Raising a lower bound with batches of operators: two B–N π bonds and one lone pair of the molecule CN=BO

The molecule CH₄BNO (SMILES CN=BO). Its heavy atoms lie in the xy plane. Bond lengths in Å: N–B 1.25. We keep 6 electrons in 5 atom-centred combinations of RHF/6-31G orbitals, and freeze the other 24. They are 1 = pz(O), 2 = pz(N), 3 = pz(B), 4 = p(N), 5 = p(B).

Let a_p and b_p remove an up and a down electron from orbital p, and E_pq = a_p†a_q + b_p†b_q. Then H = Σ h_pq E_pq + ½ Σ (pq|rs) (E_pq E_rs − δ_qr E_ps) is defined by these rounded integrals, with h_pq = h_qp and (pq|rs) = (qp|rs) = (rs|pq). Any others are set to zero. That can drop small repulsion integrals, apart from their mean field, which we add to h. With that and the rounding, this H is only a model of the active space. Energies are in millihartree.
h11 = −2168, h22 = −2415, h33 = −1912, h44 = −2421, h55 = −1891, h12 = −5, h13 = −115, h23 = −139, h45 = −136
(11|11) = 799, (11|22) = 200, (11|33) = 330, (11|44) = 204, (11|55) = 339, (22|22) = 724, (22|33) = 342, (22|44) = 649, (22|55) = 330, (33|33) = 511, (33|44) = 332, (33|55) = 451, (44|44) = 724, (44|55) = 340, (55|55) = 497
(13|13) = 5, (15|15) = 2, (23|23) = 6, (24|24) = 37, (35|35) = 26, (45|45) = 7
(11|12) = 16, (11|13) = −12, (11|23) = −11, (11|45) = −20, (22|12) = 11, (22|13) = −10, (22|23) = −14, (22|45) = −11, (44|12) = 10, (44|13) = −9, (44|23) = −13, (44|45) = −13, (55|12) = 2, (55|23) = −2
(12|23) = −2, (12|45) = −2, (23|45) = 4, (24|35) = 5

E₀ is the lowest energy of this finite-basis H for 6 electrons with total spin 0. ⟨H⟩ is linear in the moments γ_pq = ⟨E_pq⟩ and Γ(pq|rs) = ⟨E_pq E_rs⟩ − δ_qr γ_ps, the spin-free one- and two-electron reduced density matrices (RDMs). As H is real, we can take the state to be real, with γ_pq = γ_qp and Γ(pq|rs) = Γ(rs|pq) = Γ(qp|sr). Minimizing ⟨H⟩ over all values of the moments that meet a chosen set of necessary conditions is a semidefinite program, and gives a lower bound (the variational 2-RDM method, or bootstrap).

Our operators are the excitations E_pq, the triplet excitations M_pq = √6 b_p†a_q, the singlet pairs S_pq = b_q a_p + b_p a_q, the triplet pairs T_pq = √6 a_q a_p, the hole pairs S† and T†, and c_p = √2 a_p and c†. The square roots only clear fractions. Averaging a state over all directions of its spin leaves γ and Γ unchanged, so we always do so, for trial states too. Then γ and Γ determine the averages of our operators' products.

The N-representability conditions that we impose are:
- Sum rules, two for the number of electrons and one for the total spin: Σ γ_pp = 6, Σ_r Γ(pq|rr) = 5γ_pq and Σ_r Γ(pr|rq) = −γ_pq.
- Box bounds: 0 ≤ γ_pp ≤ 2, 0 ≤ Γ(pp|qq) ≤ 4, and any other γ is within ±1 and Γ within ±2.
- ⟨A†A⟩ ≥ 0 for each single operator A above.
- The square O†O has ⟨O†O⟩ ≥ 0 for every real combination O of the operators in a chosen basis, so that their moment matrix ⟨A†B⟩ is positive semidefinite. It has a block for each type of operator, and the constant 1 counts as type E. Complete blocks give the P (S, T), Q (S†, T†) and G (E, M) conditions.

This H is small enough to diagonalize, so we do that first. To make a trial state, we take the main kets of the exact lowest state, and optimize and round their amplitudes. This trial state, which we don't normalize, gives an upper bound. In its kets, pq creates the singlet pair a_p†b_q† + a_q†b_p†, and pp creates a_p†b_p†.
ψ = 100|11 22 44⟩ + 91|11 22 45⟩ + 88|11 23 44⟩ + 54|11 23 45⟩ + 46|11 22 55⟩ + 43|11 33 44⟩ + 32|13 22 44⟩ + 29|13 22 45⟩ − 27|12 33 44⟩ + 18|11 23 55⟩ + 17|11 33 45⟩ − 16|12 33 45⟩ + 14|13 22 55⟩ + 6|22 33 44⟩ − 5|12 33 55⟩ + 5|22 33 45⟩ + 4|11 33 55⟩ + 3|11 24 35⟩ + 2|22 33 55⟩
Its energy is U ≈ −8448.943, and its correlation energy, counted from the determinant of its most occupied natural orbitals, is 46. The orbitals hold 1.87, 1.48, 0.65, 1.41 and 0.59 electrons. By the gap we mean U minus the lower bound, and by a gain or loss a rise or fall of the lower bound. We also solve with complete blocks beforehand, and use that bound and E₀ to judge our progress and decide when to stop.

We start from 25 operators, and add 23 by a quick search that, after each solve, takes the candidate with the highest estimated gain per operator. That gives this basis:
Complete blocks: S, T
Block E: 1, E11, E22, E23, E32, E33, E44, E45
Block M: M11, M21
Block S†: S12†, S22†, S23†, S44†, S45†
Block T†: all but T14† and T45†
The bound is then −8484.1.

For a large molecule, one solve for each operator is too slow, so here we add batches of up to 4. A candidate is an operator or small group that would give its block a negative eigenvalue at the minimizer, and its square is that of the lowest eigenvector. In each round we shortlist up to 80 candidates, by cheap estimates that use ψ. Choices are made before rounding, and ties or very near ties are broken arbitrarily. Gains, losses and computed bounds follow from the rounded gaps, so a very small gain or loss shows as zero. Moments, matrix entries, weights and other diagnostics are each rounded from unrounded values, so they can disagree in the last digits, or show as zero when small. Numbers are computed in floating point unless they are called proved. Proved bounds are rounded outwards, and the windows between them come from the printed numbers, as do percentages. By the minimizer we mean the optimal moments, taken near their analytic centre if they aren't unique.

If a square averages to −v at the minimizer, forcing it up to zero should raise the bound by about kv²/2, where k is its stiffness. A new operator often gains more than that, since it allows other squares too. One extra solve gives the stiffness of every square: 1/k = gᵀ(∇²Φ)⁻¹g, where g is the gradient of that average with respect to the independent moments, and Φ = −μ Σ log det is the interior-point solver's barrier, summed over the blocks and scalar inequalities, at the central path's point with μ = gap/200.

Candidates can overlap, if they push the minimizer the same way. With C_ij = g_iᵀ(∇²Φ)⁻¹g_j, the overlap of two is C_ij/√(C_ii C_jj), and a batch's joint estimate is the maximum of w·v − wᵀCw/2 over weights w ≥ 0. We fill batches in several ways: by violation per operator, by estimate per operator, by whatever adds most to the joint estimate per operator, and by estimate within each of the two most promising blocks, if that gives a full batch that is new. To offset the factors √6, we divide the violations in blocks M, T and T† by 3 before comparing them. We then solve again for each batch and keep the best. The gains of single candidates and pairs are shown only for comparison, and the pairs are mostly those with the lowest and highest overlaps.

The dual solution is a certificate: it writes ⟨H⟩ as the bound plus nonnegative terms, such as weighted squares. A term's slack is its value in ψ, so the slacks add up to the gap and show where the bound, or ψ, falls short. In a tight certificate, an operator's square can therefore have a large weight only if the operator nearly annihilates ψ. A certificate's split into squares isn't unique, so squares that we quote in different places can come from different splits.

Round 1. The gap is 35.2.
Slack in each block or other part of the certificate, leaving out any that rounds to zero: single operators 4.1, E 9.6, M 0.2, S 16.5, S† 0.9, T 2.9, T† 1.0.
Terms with most slack, taking at most one from each block: the square of E44 + 0.88 E22 − 0.52 E45 − 1.35 + … with weight 147 has 9; the square of S15 − 0.58 S14 + 0.31 S35 − 0.17 S34 + … with weight 84 has 5; the square of S24† with weight 21 has 2.0.
The off-diagonal moments that lower the minimizer's energy most, relative to ψ, are γ13 = 0.47 (0.41 in ψ; coefficient −230 in ⟨H⟩, counting every term with this moment), Γ(13|22) = 0.90 (0.70 in ψ; coefficient −20 in ⟨H⟩) and Γ(12|44) = −0.48 (−0.36 in ψ; coefficient 20 in ⟨H⟩).
The candidates in any of the batches:
add | lowest eigenvector of the enlarged matrix | eigenvalue −v | eigenvector's square in ψ | k | kv²/2 | gain
E13 | 0.8 E13 − 0.4 E22 − 0.3 E23 − 0.3 E32 + … | −0.23 | 0.033 | 100 | 2.6 | 4.9
E21 | 0.6 E44 + 0.5 E21 − 0.4 E45 + 0.3 E22 + … | −0.15 | 0.074 | 130 | 1.5 | 4.8
E31 | 0.6 E11 − 0.4 E22 + 0.4 E31 − 0.3 E33 + … | −0.18 | 0.058 | 150 | 2.4 | 3.3
E54 | 0.6 E44 − 0.5 E11 + 0.2 E54 − 0.4 + … | −0.025 | 0.028 | 2200 | 0.7 | 6.7
M14, M41 | 0.8 M14 − 0.6 M41 | −2.5 | 0.80 | 0.14 | 0.4 | 0.4
S11† | 0.7 S11† + 0.6 S44† + 0.4 S45† − 0.2 S22† + … | −2.9 | 0.02 | 0.18 | 0.8 | 1.3
S13† | 0.7 S13† + 0.6 S44† + 0.3 S45† − 0.2 S23† + … | −0.88 | 0.025 | 1.8 | 0.7 | 1.1
S33† | 0.6 S12† − 0.5 S33† − 0.5 S23† − 0.3 S22† + … | −0.34 | 0.051 | 76 | 4.4 | 3.3
S55† | 0.7 S12† − 0.5 S44† + 0.4 S55† + 0.4 S45† + … | −0.24 | 0.033 | 62 | 1.8 | 1.7
T14† | 0.7 T14† − 0.5 T25† − 0.4 T35† + 0.2 T34† + … | −0.41 | 0.027 | 26 | 2.2 | 4.7
Some pairs of them:
one | other | overlap | gain from both
E13 | E31 | 0.82 | 7.2
M14, M41 | S11† | 0.96 | 1.3
S11† | S13† | 0.96 | 5.4
S11† | S33† | −0.12 | 4.6
The batches:
filled by | candidates | sum of estimates | joint estimate | gain
most violated | S11†; S13†; M14, M41 | 1.9 | 0.8 | 5.4
highest estimates | S33†; E13; E31; T14† | 11.6 | 6.2 | 9.2
best joint estimate | S33†; S55†; T14†; S11† | 9.2 | 8.6 | 10.1
block S† only | S33†; S55†; S11†; S13† | 7.7 | 7.1 | 11.6
block E only | E13; E31; E21; E54 | 7.2 | 3.8 | 20.2
We keep E13, E21, E31 and E54.

Round 2. The gap is 14.97.
Slack by part: single operators 0.8, E 3.7, M 0.4, S 8.0, S† 0.8, T 0.8, T† 0.5.
Off the diagonal, the energy is lowered most by γ13 = 0.433 (0.413 in ψ; coefficient −230 in ⟨H⟩), Γ(24|42) = −1.09 (−1.02 in ψ; coefficient 37 in ⟨H⟩), Γ(35|53) = −0.25 (−0.16 in ψ; coefficient 26 in ⟨H⟩) and Γ(35|35) = −0.07 (0.00 in ψ; coefficient 26 in ⟨H⟩).
The candidates in any of the batches:
add | eigenvector | −v | in ψ | k | kv²/2 | gain
E12 | 0.7 E12 − 0.6 E21 − 0.3 E31 + 0.2 E32 + … | −0.19 | 0.014 | 20 | 0.36 | 2.56
E14, E41 | 0.8 E14 + 0.6 E41 | −0.89 | 0.27 | 3.0 | 1.2 | 0.55
E14, E41, E51 | 0.7 E14 + 0.6 E41 + 0.4 E51 | −1.4 | 0.06 | 2.1 | 2.1 | 0.70
S11† | 0.7 S11† + 0.6 S44† + 0.3 S45† − 0.1 S22† + … | −2.9 | 0.01 | 0.55 | 2.3 | 1.92
S13† | 0.7 S13† + 0.6 S44† + 0.3 S45† − 0.2 S23† + … | −0.94 | 0.027 | 4.7 | 2.1 | 0.99
S33† | 0.6 S44† − 0.6 S12† + 0.3 S33† + 0.2 S23† + … | −0.019 | 0.038 | 43 | 0.01 | 0.06
S55† | 0.7 S12† + 0.5 S45† + 0.4 S55† + 0.2 S23† + … | −0.21 | 0.023 | 46 | 1.0 | 0.63
T45† | 0.7 T45† − 0.6 T12† − 0.4 T13† + 0.2 T23† | −0.28 | <0.001 | 17 | 0.67 | 0.32
Some pairs of them:
one | other | overlap | gain from both
E14, E41 | S11† | 0.99 | 1.92
E14, E41, E51 | S11† | 1.00 | 1.92
E14, E41, E51 | S33† | −0.20 | 0.78
S13† | S55† | 0.02 | 1.71
The batches:
filled by | candidates | sum of estimates | joint estimate | gain
most violated | S11†; S13†; E14, E41 | 5.6 | 2.3 | 3.05
highest estimates | S11†; S13†; S55†; T45† | 6.07 | 3.9 | 3.93
best joint estimate | S11†; S55†; T45†; E12 | 4.33 | 4.5 | 4.80
block S† only | S11†; S13†; S55†; S33† | 5.41 | 3.3 | 5.15
block E only | E14, E41, E51; E12 | 2.46 | 2.8 | 2.92
We keep S11†, S13†, S33† and S55†. The operator S55† + 1.6 S45† puts an electron into the bonding combination of p(B) and p(N), φ5 + 1.6φ4 (where φ_p is orbital p), which already holds 1.96 electrons. So its square averages to only 0.17 in ψ, against 1.9 for S55† alone. The new certificate has S55† in the square of S33† + 0.92 S23† + 0.8 S45† + 0.75 S55† + …, with weight 2.5, and its cross terms with S55† supply 7.5 of the coefficient 26 of Γ(35|35) in ⟨H⟩.

Round 3. The gap is 9.82.
Terms with most slack: the square of S15 − 0.65 S14 + 0.6 S35 − 0.31 S34 + … with weight 32 has 2.4; the square of E22 + 0.99 E44 − 0.37 E23 − 2.57 + … with weight 263 has 1.5.
The candidates in any of the batches:
add | eigenvector | −v | in ψ | k | kv²/2 | gain
E14, E15 | 0.8 E15 − 0.6 E14 | −0.020 | 0.0026 | 9100 | 1.8 | 1.35
E43, E53 | 0.8 E43 + 0.6 E53 | −0.023 | 0.013 | 880 | 0.23 | 0.23
M22, M33 | 0.6 M22 + 0.6 M33 + 0.4 M11 + 0.1 M21 | −0.11 | 0.004 | 130 | 0.79 | 2.65
M31 | 0.9 M11 + 0.3 M31 + … | −0.0090 | 0.0019 | 2400 | 0.10 | 0.10
M44, M55 | 0.7 M44 + 0.7 M55 − 0.2 M11 + 0.07 M21 | −0.16 | 0.002 | 91 | 1.2 | 2.65
S24†, S25† | 0.9 S24† + 0.4 S25† | −0.090 | 0.0047 | 290 | 1.2 | 1.58
T14† | 0.8 T14† + 0.5 T25† + 0.3 T24† + 0.2 T35† + … | −0.041 | 0.0052 | 210 | 0.18 | 0.35
T45† | 0.7 T45† − 0.6 T12† − 0.3 T13† + 0.2 T23† | −0.23 | <0.001 | 19 | 0.50 | 0.24
Some pairs of them:
one | other | overlap | gain from both
M22, M33 | M44, M55 | 0.91 | 2.65
M22, M33 | S24†, S25† | 0.77 | 4.81
M31 | T45† | −0.39 | 0.47
The batches:
filled by | candidates | sum of estimates | joint estimate | gain
most violated | T45†; S24†, S25†; T14† | 1.88 | 1.7 | 1.72
highest estimates | E14, E15; M44, M55 | 3.0 | 2.9 | 3.27
best joint estimate | E14, E15; T45†; M31 | 2.40 | 2.6 | 1.67
block E only | E14, E15; E43, E53 | 2.03 | 1.9 | 1.61
block M only | M44, M55; M22, M33 | 1.99 | 1.2 | 2.65
We keep E14, E15, M44 and M55. The operator E14 − 1.6 E15 takes an electron from the antibonding combination of p(N) and p(B), φ4 − 1.6φ5, which holds only 0.04 electrons. So its square averages to only 0.010 in ψ, against 0.087 for E14 alone. The new certificate has E14 in the square of E15 − 0.57 E14, with weight 38, and its cross terms with E14 supply −43 of the coefficient −272 of γ45 in ⟨H⟩.

Round 4. The gap is 6.55.
Off the diagonal, the energy is lowered most by Γ(24|42) = −1.09 (−1.02 in ψ; coefficient 37 in ⟨H⟩), γ13 = 0.422 (0.413 in ψ; coefficient −230 in ⟨H⟩) and Γ(35|53) = −0.24 (−0.16 in ψ; coefficient 26 in ⟨H⟩).
The candidates in any of the batches:
add | eigenvector | −v | in ψ | k | kv²/2 | gain
E34 | E15 + 0.2 E34 − 0.1 E14 | −0.010 | 0.0047 | 2200 | 0.11 | 0.22
E35 | 0.9 E15 + 0.4 E35 + 0.1 E14 | −0.035 | 0.0051 | 480 | 0.29 | 0.86
E42, E52 | 0.7 E15 + 0.6 E42 − 0.4 E14 + 0.3 E52 | −0.068 | 0.017 | 98 | 0.23 | 0.17
S15†, S35† | 0.9 S15† + 0.3 S35† | −0.040 | 0.0031 | 830 | 0.66 | 1.11
S24†, S25† | S24† + 0.3 S25† | −0.038 | 0.012 | 1800 | 1.3 | 1.55
T45† | 0.7 T45† − 0.6 T12† − 0.3 T13† + 0.2 T23† | −0.20 | <0.001 | 19 | 0.38 | 0.21
Some pairs of them:
one | other | overlap | gain from both
E34 | E42, E52 | −0.13 | 0.41
E34 | T45† | −0.16 | 0.45
E35 | S15†, S35† | 0.97 | 1.18
E42, E52 | T45† | 0.98 | 0.23
The batches:
filled by | candidates | sum of estimates | joint estimate | gain
most violated | T45†; E35; E42, E52 | 0.90 | 0.68 | 1.14
highest estimates | S24†, S25†; T45†; E35 | 1.97 | 1.4 | 1.93
best joint estimate | S24†, S25†; S15†, S35† | 1.96 | 1.5 | 1.94
block E only | E35; E34; E42, E52 | 0.63 | 0.55 | 1.27
We keep S15†, S24†, S25† and S35†. The operator S35† + 3.3 S15† puts an electron into the bonding combination of pz(B) and pz(O), φ3 + 3.3φ1, which already holds 2.00 electrons. So its square averages to only 0.011 in ψ, against 0.90 for S35† alone. The new certificate has S35† in the square of S15† + 0.5 S24† + 0.46 S35† + 0.32 S25†, with weight 35.

Round 5. The gap is 4.61.
Terms with most slack: the square of E22 + 0.89 E44 − 0.4 E23 − 2.73 + … with weight 292 has 0.8; the square of S35 − 0.61 S25 + 0.33 S34 − 0.31 S15 + … with weight 40 has 0.7.
The candidates in any of the batches:
add | eigenvector | −v | in ψ | k | kv²/2 | gain
E12 | 0.9 E12 + 0.3 E32 − 0.2 E13 − 0.1 E21 + … | −0.0037 | 0.00093 | 33000 | 0.23 | 0.28
E24 | 0.9 E15 − 0.4 E24 + 0.07 E14 | −0.0074 | 0.0037 | 460 | 0.01 | 0.01
E25 | 0.9 E15 − 0.5 E25 − 0.1 E14 | −0.0038 | 0.0012 | 7900 | 0.06 | 0.06
E25, E35, E41 | 0.8 E25 + 0.6 E35 − 0.2 E41 + 0.1 E14 + … | −0.028 | 0.029 | 830 | 0.33 | 0.44
M31 | 0.9 M11 + 0.3 M31 + 0.2 M55 + 0.2 M44 + … | −0.0021 | 0.00083 | 36000 | 0.08 | 0.08
S14† | 0.7 S14† − 0.5 S35† − 0.4 S25† + 0.3 S24† + … | −0.016 | 0.024 | 180 | 0.02 | 0.04
S34† | 0.8 S34† − 0.5 S25† + 0.3 S24† − 0.3 S15† + … | −0.0054 | 0.0047 | 3600 | 0.05 | 0.06
T45† | 0.7 T45† − 0.6 T12† − 0.4 T13† + 0.2 T23† | −0.21 | <0.001 | 30 | 0.66 | 0.23
Some pairs of them:
one | other | overlap | gain from both
E12 | T45† | 0.51 | 0.42
E24 | S14† | 0.90 | 0.04
E25, E35, E41 | T45† | 0.86 | 0.48
M31 | S14† | −0.11 | 0.19
The batches:
filled by | candidates | sum of estimates | joint estimate | gain
most violated | T45†; S14†; E24; S34† | 0.74 | 0.70 | 0.40
highest estimates | T45†; E12; M31; E25 | 1.03 | 0.80 | 0.48
best joint estimate | T45†; E25; M31; S34† | 0.85 | 0.82 | 0.58
block E only | E12; E25, E35, E41 | 0.56 | 0.40 | 0.70
We keep E12, E25, E35 and E41.

Round 6. The gap is 3.91.
The candidates in any of the batches:
add | eigenvector | −v | in ψ | k | kv²/2 | gain
E24 | 0.7 E15 − 0.6 E24 + 0.3 E14 + 0.2 E25 + … | −0.012 | 0.0030 | 280 | 0.02 | 0.21
E24, E34, E42, E43 | 0.6 E25 − 0.5 E24 + 0.4 E43 − 0.3 E42 + … | −0.021 | 0.0092 | 5400 | 1.2 | 1.11
E34 | 0.5 E25 − 0.5 E14 + 0.5 E35 − 0.3 E34 + … | −0.011 | 0.0026 | 2400 | 0.15 | 0.35
M13, M23, M33, M45 | 0.7 M45 + 0.5 M13 + 0.4 M23 + 0.2 M33 + … | −0.045 | 0.016 | 330 | 0.33 | 0.41
S34† | 0.6 S34† − 0.5 S15† + 0.4 S24† − 0.4 S25† + … | −0.0089 | 0.0033 | 3900 | 0.15 | 0.29
T45† | 0.7 T45† − 0.6 T12† + 0.3 T23† + … | −0.020 | 0.0005 | 42 | 0.01 | 0.03
Some pairs of them:
one | other | overlap | gain from both
E24 | E34 | −0.53 | 0.68
E24 | M13, M23, M33, M45 | 0.55 | 0.62
M13, M23, M33, M45 | S34† | 0.64 | 0.67
S34† | T45† | 0.13 | 0.31
The batches:
filled by | candidates | sum of estimates | joint estimate | gain
most violated | E24; E34; S34†; T45† | 0.33 | 0.30 | 0.83
highest estimates | E24, E34, E42, E43 | 1.2 | 1.2 | 1.11
best joint estimate | E24, E34, E42, E43 | 1.2 | 1.2 | 1.11
block M only | M13, M23, M33, M45 | 0.33 | 0.33 | 0.41
We keep E24, E34, E42 and E43. The operator E34 + 3.3 E14 puts an electron into the bonding combination of pz(B) and pz(O), φ3 + 3.3φ1, which already holds 2.00 electrons. So its square averages to only 0.011 in ψ, against 0.93 for E34 alone. The new certificate has E34 in the square of E25 − 0.84 E24 − 0.35 E34 − 0.22 E14 + …, with weight 60.

Round 7. The gap is 2.797.
The candidates in any of the batches:
add | eigenvector | −v | in ψ | k | kv²/2 | gain
E52 | 0.6 E42 − 0.5 E43 + 0.4 E15 + 0.2 E52 + … | −0.0058 | 0.0020 | 1300 | 0.022 | 0.079
E53 | 0.6 E14 − 0.4 E15 − 0.4 E53 − 0.4 E42 + … | −0.0047 | 0.0032 | 500 | 0.006 | 0.026
M13 | 0.7 M44 + 0.7 M55 − 0.02 M13 + … | −0.000048 | 0.0017 | 81000 | <0.001 | 0.002
M23, M45, M54 | 0.9 M45 + 0.4 M55 − 0.3 M44 − 0.2 M54 + … | −0.0091 | 0.0055 | 4300 | 0.18 | 0.195
S14† | 0.7 S15† − 0.6 S14† + 0.3 S35† − 0.2 S25† + … | −0.0036 | 0.0020 | 6700 | 0.043 | 0.058
S34† | 0.6 S34† + 0.6 S24† + 0.4 S15† + 0.4 S35† + … | −0.0042 | 0.0032 | 5400 | 0.048 | 0.121
T45† | 0.7 T45† + 0.5 T23† − 0.3 T12† − 0.3 T13† | −0.011 | 0.0007 | 62 | 0.004 | 0.097
Some pairs of them:
one | other | overlap | gain from both
E52 | S34† | −0.07 | 0.199
E52 | T45† | 0.85 | 0.188
E53 | T45† | 0.94 | 0.184
M23, M45, M54 | S14† | −0.14 | 0.332
The batches:
filled by | candidates | sum of estimates | joint estimate | gain
most violated | E52; E53; S34†; T45† | 0.080 | 0.075 | 0.370
highest estimates | M23, M45, M54; S34† | 0.228 | 0.18 | 0.285
best joint estimate | M23, M45, M54; S14† | 0.223 | 0.25 | 0.332
block M only | M23, M45, M54; M13 | 0.18 | 0.18 | 0.202
We keep E52, E53, S34† and T45†. The operator E52 + 1.6 E42 puts an electron into the bonding combination of p(B) and p(N), φ5 + 1.6φ4, which already holds 1.96 electrons. So its square averages to only 0.12 in ψ, against 1.0 for E52 alone. The new certificate has E52 in the square of E43 − 0.96 E42 + 0.9 E25 − 0.3 E52 + …, with weight 19.

Round 8. The gap is 2.427.
Slack by part: E 1.40, M 0.04, S 0.25, S† 0.52, T† 0.22.
Terms with most slack: the square of E22 + 0.94 E44 − 0.42 E45 − 2.84 + … with weight 281 has 0.7; the square of S11† + 0.68 S22† + 0.68 S44† + 0.49 S45† + … with weight 54 has 0.20; the square of S25 − 0.89 S35 − 0.47 S34 + 0.27 S15 + … with weight 16 has 0.15.
The candidates in any of the batches:
add | eigenvector | −v | in ψ | k | kv²/2 | gain
E51 | 0.6 E53 − 0.5 E24 + 0.4 E43 − 0.2 E51 + … | −0.0025 | 0.0014 | 20000 | 0.063 | 0.112
M22, M23, M45, M54 | 0.7 M45 + 0.6 M23 + 0.3 M55 − 0.2 M22 + … | −0.014 | 0.0059 | 2600 | 0.25 | 0.383
M31 | 0.8 M11 − 0.4 M44 − 0.4 M55 + 0.3 M31 + … | −0.0022 | 0.00093 | 15000 | 0.036 | 0.072
S14† | 0.7 S14† − 0.6 S15† + 0.4 S34† − 0.2 S35† + … | −0.0027 | 0.0017 | 12000 | 0.044 | 0.066
T14† | 0.8 T15† − 0.5 T14† − 0.4 T34† + 0.2 T35† + … | −0.0019 | 0.0041 | 12000 | 0.022 | 0.032
Some pairs of them:
one | other | overlap | gain from both
M31 | S14† | 0.21 | 0.112
M31 | T14† | −0.39 | 0.148
S14† | T14† | 0.34 | 0.073
The batches:
filled by | candidates | sum of estimates | joint estimate | gain
most violated | S14†; E51; M31; T14† | 0.165 | 0.18 | 0.266
highest estimates | M22, M23, M45, M54 | 0.25 | 0.28 | 0.383
best joint estimate | M22, M23, M45, M54 | 0.25 | 0.28 | 0.383
We keep M22, M23, M45 and M54. To see why M55 and M54 go together, note that M55|11 23 45⟩ = M54|11 23 44⟩. These kets have amplitudes 54 and 88 in ψ, so they cancel in M55 − 0.61 M54. Its square averages to 0.11 in ψ, against 1.5 for M55 alone. The new certificate has M54 in the square of M45 + 0.48 M23 + 0.38 M55 − 0.34 M44 − 0.23 M54 + …, with weight 31, and its cross terms with M54 supply −15 of the coefficient −26 of Γ(44|45) in ⟨H⟩.

With 32 operators added, the bound is −8450.987 and the gap is 2.044. We stop here to keep the program small.

To judge what completing one block would gain, we can add up kv²/2 over the negative eigenvectors that it would have at the last minimizer:
block | lowest eigenvalue | Σ kv²/2 | gain
E | −0.0034 | 0.13 | 0.161
M | −0.0071 | 0.15 | 0.283
S† | −0.0029 | 0.043 | 0.071
T† | −0.0021 | 0.018 | 0.021
Completing every block, which gives all of P, Q and G, would leave a gap of 1.578. Adding the T1 and T2 conditions as well, ⟨O†O + OO†⟩ ≥ 0 for every cubic O, would leave 0.389.

The sum-of-squares certificate for the conditions that we chose, rounded to rational numbers and verified in exact arithmetic, proves E₀ ≥ −8450.987. These are some of its main squares:
weight | operator | slack
293 | E44 + 0.85 E22 − 0.52 E45 − 2.99 + … | 0.61
77 | E23 − 0.78 E22 + 0.54 E33 − 0.39 E45 + … | 0.19
57 | E24 − 0.49 E25 + 0.49 E35 − 0.28 E53 + … | 0.11
50 | S22† + 0.71 S23† + 0.25 S33† + 0.21 S44† + … | 0.08
31 | E25 + 0.97 E35 − 0.9 E14 − 0.57 E34 + … | 0.15
31 | M45 + 0.48 M23 + 0.38 M55 − 0.34 M44 + … | 0.10
Note that E23|11 23 45⟩ = E22|11 22 45⟩ and E23|11 24 35⟩ = −0.5 E22|11 22 45⟩. In ψ, |11 23 45⟩, |11 24 35⟩ and |11 22 45⟩ have amplitudes 54, 3 and 91, so they cancel in E23 − 0.58 E22. Its square averages to 0.11 in ψ, against 0.93 for E23 alone.

With the trial state, we have proved −8450.987 ≤ E₀ ≤ −8448.942, a window of 2.045, or 4.4% of ψ's correlation energy. Our earlier diagonalization gave E₀ ≈ −8449.229, so the lower bound is off by 1.758 and the upper by 0.287.